An electron outside a charged metal sphere

The sphere has radius a = 3 and charge 2, and the electron has ℓ = 8. At height z, with the centrifugal term included, v = 0.25/z − 0.25/(z + 6) − 37.5/(z + 3)² + 2/(z + 3). In atomic units H = −½ d²/dz² + V on the continuum z > 0, with a hard wall at 0 and V = −v. Enclose E, the lowest level.

Bounds are rounded outwards (lower ones down, upper ones up). Gaps and percentages come from the printed numbers.

Near 0, v ≈ 0.25/z − 85/24, and far out v ≈ 2/(z + 3) − 36/(z + 3)² + 13.5/(z + 3)⁴.

The positive function ψ = z (z + 0.0087)^(−0.007395) exp(−0.03z) has
  Hψ/ψ = V − 0.00045 + 0.88/z − 0.85022185/(z + 0.0087) − 0.0037248430125/(z + 0.0087)².
Interval arithmetic shows that this exceeds −0.0275 everywhere, so by Barta's theorem E does too.
Some values, each from the unrounded v:
z | z·v | V | Hψ/ψ
1 | −1.63 | 1.63 | 1.66
4 | −1.77 | 0.442 | 0.449
10 | −0.587 | 0.0587 | 0.0612
20 | 0.379 | −0.0190 | −0.0179
30 | 0.827 | −0.0276 | −0.0270
40 | 1.08 | −0.0270 | −0.0267
60 | 1.36 | −0.0227 | −0.0226
100 | 1.60 | −0.0160 | −0.0162
200 | 1.80 | −0.00898 | −0.00928

Temple's E ≥ ⟨H⟩ − variance/(ρ − ⟨H⟩) needs a floor ρ under all but one level. Counting nodes in a staircase below V gives ρ = −0.02056. The trial φ = z (1 − 0.205z)exp(−0.045z) has Hφ = z (0.0317875 + 0.0002075625z)exp(−0.045z) + (V + 0.25/z)φ, so ⟨H⟩ ≈ 0.000351 − 0.022425 = −0.022074, the first term being kinetic, with variance 6.31e-5. Subtracting 6.31e-5/0.00151 gives E ≥ −0.064.

Lehmann's and Ritz's bounds from z (1 + (α − 0.25)z)exp(−αz), with a geometric sequence of α chosen afresh in each row. The moments (uncertified) are Ritz's, and the variance is that of the mixture with the highest Temple bound. Gaps are relative to the binding at the best upper bound.
functions | first α | ratio | ⟨z⟩ | ⟨v⟩ | variance | lower | upper | gap/binding | seconds, given the α
1 | 0.045 | – | 58.2 | 0.0224 | 6.3e-5 | −0.064 | −0.022 | 1.7 | 0.009
2 | 0.055 | 1.3 | 50.2 | 0.0233 | 1.9e-5 | −0.0320 | −0.0227 | 0.38 | 0.01
3 | 0.089 | 1.2 | 45.2 | 0.0250 | 4.8e-6 | −0.0256 | −0.0242 | 0.057 | 0.02
5 | 0.09 | 1.2 | 40.0 | 0.0261 | 1.1e-6 | −0.02484 | −0.02467 | 0.0069 | 0.1
8 | 0.08 | 1.2 | 39.8 | 0.0261 | 4.2e-8 | −0.0247024 | −0.0246972 | 2.1e-4 | 0.02
12 | 0.06 | 1.2 | 39.7 | 0.0262 | 1.7e-10 | −0.024698643 | −0.024698604 | 1.6e-6 | 0.06
17 | 0.03 | 1.2 | 39.7 | 0.0262 | 1.1e-12 | −0.02469861188 | −0.02469861161 | 1.1e-8 | 0.08

So −0.02469861188 ≤ E ≤ −0.02469861161. Half of the variance comes from z < 2.9 with one function, and from z < 86 with 17. Relative to the binding energy, the earlier lower bound falls short of the best upper one by 11% (Barta). The state is bound by about 672 meV, 2.1 nm above the wall on average.

Varying a:
a | lower | upper
1.05 | −0.024692 | −0.024691
2.1 | −0.024694 | −0.024693
3 | −0.024699 | −0.024698
4.2 | −0.024712 | −0.024711
8.4 | −0.024870 | −0.024869